Testing second-order perturbation theory for a quartic single well

(a) A particle on the line has H = −d²/dx² + V with V = x⁴/2 + x³/10 + x² + 2x (ħ²/2m = 1). E₀ is its lowest energy. Let C be the energy through second order in P = x⁴/2 + x³/10 + 2x. First order is too high and the second-order term is negative, which suggests E₀ ≥ C. Prove or refute this.
(b) As in (a), with V = x⁴/2 + 2x³/5 + x² + 2x and P = x⁴/2 + 2x³/5 + 2x.
(c) As in (a), with V = x⁴/2 + 2x³ + x² + 2x and P = x⁴/2 + 2x³ + 2x.

Bounds are rounded outwards (lower ones down, upper ones up), and in the proof C is rounded towards E₀. Gaps and percentages come from the rounded numbers as printed.

(a) Without P the state is φ = e^(−x²/2), at energy 1. Averaging over the normalized φ², x is Gaussian with mean 0 and variance 1/2, so ⟨x⟩ = 0, ⟨x²⟩ = 1/2, ⟨x³⟩ = 0, ⟨x⁴⟩ = 3/4, ⟨x⁵⟩ = 0, ⟨x⁶⟩ = 15/8, ⟨x⁷⟩ = 0 and ⟨x⁸⟩ = 105/16. Then the first order is ⟨x⁴/2 + x³/10 + 2x⟩ = 3/8. The correction gφ solves −g″ + 2xg′ = −x⁴/2 − x³/10 − 2x + 3/8, and matching powers gives g = −x⁴/16 − x³/60 − 3x²/16 − 21x/20. The second order is
  ⟨g(P − 3/8)⟩ = ⟨−x⁸/32 − 7x⁷/480 − 229x⁶/2400 − 107x⁵/160 − 1103x⁴/9600 − 59x³/160 − 1299x²/640 + 63x/160⟩ = −105/512 − 229/1280 − 1103/12800 − 1299/1280 = −297/200
so C = 1 + 3/8 − 297/200 = −11/100 = −0.11.

For real W(x), integrating ‖ψ′ + Wψ‖² by parts gives H = A†A + U, with A = d/dx + W and U = V + W′ − W². As A†A ≥ 0, E₀ ≥ inf U, and a number lies under U if the difference can be written with no negative term. With W = ax², U = (1/2 − a²)x⁴ + x³/10 + x² + (2a + 2)x, and inf U is largest near a = −0.705. For W = −7x²/10,
  W′ = −7x/5 and W² = 49x⁴/100
  U = x⁴/100 + x³/10 + x² + 3x/5
  U + 19/200 = x⁴/100 + x³/10 + x² + 3x/5 + 19/200 = (1/100)(x² + 5x + 3/2)² + (18/25)(x + 5/16)² + 7/3200 ≥ 0
so E₀ ≥ −19/200 = −0.095. That exceeds C, so the claim is true here.

Upper bound. The mean energy of any trial state is at least E₀. Take ψ = φ = e^(−3(x + 1/2)²/4), so that ψ′/φ = −3x/2 − 3/4. Averaging over the normalized φ², x is Gaussian with mean −1/2 and variance 1/3, so ⟨x⟩ = −1/2, ⟨x²⟩ = 7/12, ⟨x³⟩ = −5/8 and ⟨x⁴⟩ = 43/48. Then
  kinetic = ⟨9x²/4 + 9x/4 + 9/16⟩ = 21/16 − 9/8 + 9/16 = 3/4
  potential = ⟨x⁴/2 + x³/10 + x² + 2x⟩ = 43/96 − 1/16 + 7/12 − 1 = −1/32
and E₀ ≤ 3/4 − 1/32 = 23/32 < 0.719.

So −0.095 ≤ E₀ ≤ 0.719, a gap of 54% of the zero-point energy (1.52). Numerically (uncertified) E₀ ≈ 0.6992. On the same scale the lower bound misses it by 52%, and the upper by 1.3%. C = −0.11 lies below the numerical E₀ by 53% of that scale.

(b) Without P the state is φ = e^(−x²/2), at energy 1. Averaging over the normalized φ², x is Gaussian with mean 0 and variance 1/2, so ⟨x⟩ = 0, ⟨x²⟩ = 1/2, ⟨x³⟩ = 0, ⟨x⁴⟩ = 3/4, ⟨x⁵⟩ = 0, ⟨x⁶⟩ = 15/8, ⟨x⁷⟩ = 0 and ⟨x⁸⟩ = 105/16. Then the first order is ⟨x⁴/2 + 2x³/5 + 2x⟩ = 3/8. The correction gφ solves −g″ + 2xg′ = −x⁴/2 − 2x³/5 − 2x + 3/8, and matching powers gives g = −x⁴/16 − x³/15 − 3x²/16 − 6x/5. The second order is
  ⟨g(P − 3/8)⟩ = ⟨−x⁸/32 − 7x⁷/120 − 289x⁶/2400 − 4x⁵/5 − 5663x⁴/9600 − 7x³/20 − 1491x²/640 + 9x/20⟩ = −105/512 − 289/1280 − 5663/12800 − 1491/1280 = −3261/1600
so C = 1 + 3/8 − 3261/1600 = −1061/1600 < −0.663.

With W = ax², U = (1/2 − a²)x⁴ + 2x³/5 + x² + (2a + 2)x, and inf U is largest near a = −0.673. For W = −x²/2,
  W′ = −x and W² = x⁴/4
  U = x⁴/4 + 2x³/5 + x² + x
  U + 1/3 = x⁴/4 + 2x³/5 + x² + x + 1/3 = (1/4)x²(x + 4/5)² + (3/4)(x + 2/3)² + 9x²/100 ≥ 0
so E₀ ≥ −1/3 > −0.334. That exceeds C, so the claim is true here.

Upper bound. Take ψ = φ = e^(−3(x + 3/5)²/4), so that ψ′/φ = −3x/2 − 9/10. Averaging over the normalized φ², x is Gaussian with mean −3/5 and variance 1/3, so ⟨x⟩ = −3/5, ⟨x²⟩ = 52/75, ⟨x³⟩ = −102/125 and ⟨x⁴⟩ = 2218/1875. Then
  kinetic = ⟨9x²/4 + 27x/10 + 81/100⟩ = 39/25 − 81/50 + 81/100 = 3/4
  potential = ⟨x⁴/2 + 2x³/5 + x² + 2x⟩ = 1109/1875 − 204/625 + 52/75 − 6/5 = −151/625
and E₀ ≤ 3/4 − 151/625 = 1271/2500 < 0.509.

So −0.334 ≤ E₀ ≤ 0.509, a gap of 58% of the zero-point energy (1.45). Numerically (uncertified) E₀ ≈ 0.4921. On the same scale the lower bound misses it by 57%, and the upper by 1.2%. C ≈ −0.6631 lies below the numerical E₀ by 80% of that scale.

(c) Without P the state is φ = e^(−x²/2), at energy 1. Averaging over the normalized φ², x is Gaussian with mean 0 and variance 1/2, so ⟨x⟩ = 0, ⟨x²⟩ = 1/2, ⟨x³⟩ = 0, ⟨x⁴⟩ = 3/4, ⟨x⁵⟩ = 0, ⟨x⁶⟩ = 15/8, ⟨x⁷⟩ = 0 and ⟨x⁸⟩ = 105/16. Then the first order is ⟨x⁴/2 + 2x³ + 2x⟩ = 3/8. The correction gφ solves −g″ + 2xg′ = −x⁴/2 − 2x³ − 2x + 3/8, and matching powers gives g = −x⁴/16 − x³/3 − 3x²/16 − 2x. The second order is
  ⟨g(P − 3/8)⟩ = ⟨−x⁸/32 − 7x⁷/24 − 73x⁶/96 − 3x⁵/2 − 1783x⁴/384 − x³/4 − 503x²/128 + 3x/4⟩ = −105/512 − 365/256 − 1783/512 − 503/256 = −453/64
so C = 1 + 3/8 − 453/64 = −365/64 > −5.704.

Take ψ = φ = e^(−5(x + 13/5)²/4), so that ψ′/φ = −5x/2 − 13/2. Averaging over the normalized φ², x is Gaussian with mean −13/5 and variance 1/5, so ⟨x⟩ = −13/5, ⟨x²⟩ = 174/25, ⟨x³⟩ = −2392/125 and ⟨x⁴⟩ = 33706/625. Then
  kinetic = ⟨25x²/4 + 65x/2 + 169/4⟩ = 87/2 − 169/2 + 169/4 = 5/4
  potential = ⟨x⁴/2 + 2x³ + x² + 2x⟩ = 16853/625 − 4784/125 + 174/25 − 26/5 = −5967/625
and E₀ ≤ 5/4 − 5967/625 = −20743/2500 < −8.297. That is less than C, so the claim is false.

A valid lower bound. With W = bx² + a, U = (1/2 − b²)x⁴ + 2x³ + (1 − 2ab)x² + (2b + 2)x − a², and inf U is largest near a = 2.93 and b = −0.413. For W = 29/10 − 2x²/5,
  W′ = −4x/5 and W² = 4x⁴/25 − 58x²/25 + 841/100
  U = 17x⁴/50 + 2x³ + 83x²/25 + 6x/5 − 841/100
  U + 219/25 = 17x⁴/50 + 2x³ + 83x²/25 + 6x/5 + 7/20 = (17/50)(x² + 50x/17 + 1/2)² + (33/850)(x + 85/33)² + 49/6600 ≥ 0
so E₀ ≥ −219/25 = −8.76.

So −8.760 ≤ E₀ ≤ −8.297, a gap of 18% of the zero-point energy (2.60). Numerically (uncertified) E₀ ≈ −8.3341. On the same scale the lower bound misses it by 16%, and the upper by 1.4%. C ≈ −5.7031 lies above the numerical E₀ by 101% of that scale.